Four electrons on a sphere around a monopole

Four electrons move on a continuous sphere of radius R = 1 bohr, pierced evenly by three flux quanta (all Landau levels, no Zeeman term). In units of R and ħ²/mR², and with kinetic momenta π, H = Σ½πᵢ² + ΣV over six pairs, with V = 1/r along the chord r. E is the lowest level with S = 1, L = 1.

Bounds are rounded outwards (lower ones down, upper ones up). Gaps come from the printed numbers.

Shells l = 3/2, 5/2, 7/2, 9/2, … have energies 0.75, 3.25, 6.75, 11.25, … This symmetry first occurs in the configuration (3/2)⁴, and has 1, 4, 8, 2, 6, 13, 2, … multiplets at kinetic energies 3, 5.5, 8, 9, 10.5, 11.5, 13, … So r ≤ 2 gives E ≥ 3 + 6 × 0.5 = 6.

In Legendre polynomials 1/r = ΣPₖ and r = 4/3 − (4/5)P₁ − (4/21)P₂ − (4/45)P₃ − … By exchange symmetry and angular momentum J, that state and the first of some other symmetries have these numbers of pairs.
pair | J | ⟨1/r⟩ = ⟨P₀⟩ + ⟨P₁⟩ + … | ⟨r⟩ | S = 1, L = 1 | S = 2, L = 0 | S = 1, L = 2 | S = 0, L = 0
(3/2)², antisymmetric | 0 | 1 − 3/5 + 1/5 − 1/35 = 4/7 | 16/9 | 1/2 | 1 | 1 | 5/2
(3/2)², antisymmetric | 2 | 1 − 3/25 − 3/25 − 1/175 = 132/175 | 2288/1575 | 7/2 | 5 | 3 | 1/2
(3/2)², symmetric | 1 | 1 − 11/25 + 1/25 + 3/175 = 108/175 | 176/105 | 13/10 | 0 | 3/5 | 9/10
(3/2)², symmetric | 3 | 1 + 9/25 + 1/25 + 1/1225 = 1716/1225 | 2288/2205 | 7/10 | 0 | 7/5 | 21/10
For S = 1, L = 1, first order is 3 + 1 × (0.2857 + 2.6400 + 0.8023 + 0.9806), so E ≤ 7.709. Bazley's V ≥ Π(ΠV⁻¹Π)⁻¹Π, with Π projecting on this configuration, puts 1/⟨r⟩ for ⟨1/r⟩, giving 3 + 1 × (0.2813 + 2.4093 + 0.7756 + 0.6746) ≈ 7.141, but the untouched levels start at 5.5, so only that much is proved.

Projecting V + c on all products under a kinetic cut leaves the others above cut − 6c. For example 1/(V + 2.3) ≈ 0.317 − 0.0664P₁ − 0.0438P₂ − 0.0312P₃ − … Against Rayleigh–Ritz there, relative to the Coulomb shift 4.55:
cut | multiplets | c | lower | upper | gap | time
8 | 5 | 0 | 7.311 | 7.614 | 6.7% | 50 ms
10.5 | 15 | 0.4 | 7.445 | 7.574 | 2.8% | 0.13 s
13 | 34 | 0.9 | 7.482 | 7.561 | 1.7% | 0.26 s
16.5 | 69 | 1.4 | 7.500 | 7.555 | 1.2% | 0.78 s
21.5 | 144 | 2.3 | 7.512 | 7.552 | 0.88% | 2.9 s
At the last cut c = 0 would give 7.491. Altogether 7.512 ≤ E ≤ 7.552. In the trial state's main configurations, the projected (and trial) state has weight 0.974 (0.966) in (3/2)⁴, 0.019 (0.025) in (3/2)³(5/2), 0.006 (0.007) in (3/2)²(5/2)² and 0.001 (0.001) in (3/2)²(5/2)(7/2), and its pairs average P₁ ≈ −0.196 (−0.198), P₂ ≈ −0.060 (−0.063) and P₃ ≈ −0.002 (−0.003).

The same method encloses those other symmetries' lowest levels.
symmetry | first in | first order | lowest level | against E
S = 2, L = 0 | (3/2)⁴ | 3 + 1 × (0.5714 + 3.7714) ≈ 7.343 | [7.3032, 7.3098] | 0.2022 to 0.2488 below
S = 1, L = 2 | (3/2)⁴ | 3 + 1 × (0.5714 + 2.2629 + 0.3703 + 1.9611) ≈ 8.166 | [7.798, 7.898] | 0.246 to 0.386 above
S = 0, L = 0 | (3/2)⁴ | 3 + 1 × (1.4286 + 0.3771 + 0.5554 + 2.9417) ≈ 8.303 | [7.85, 8.00] | 0.298 to 0.488 above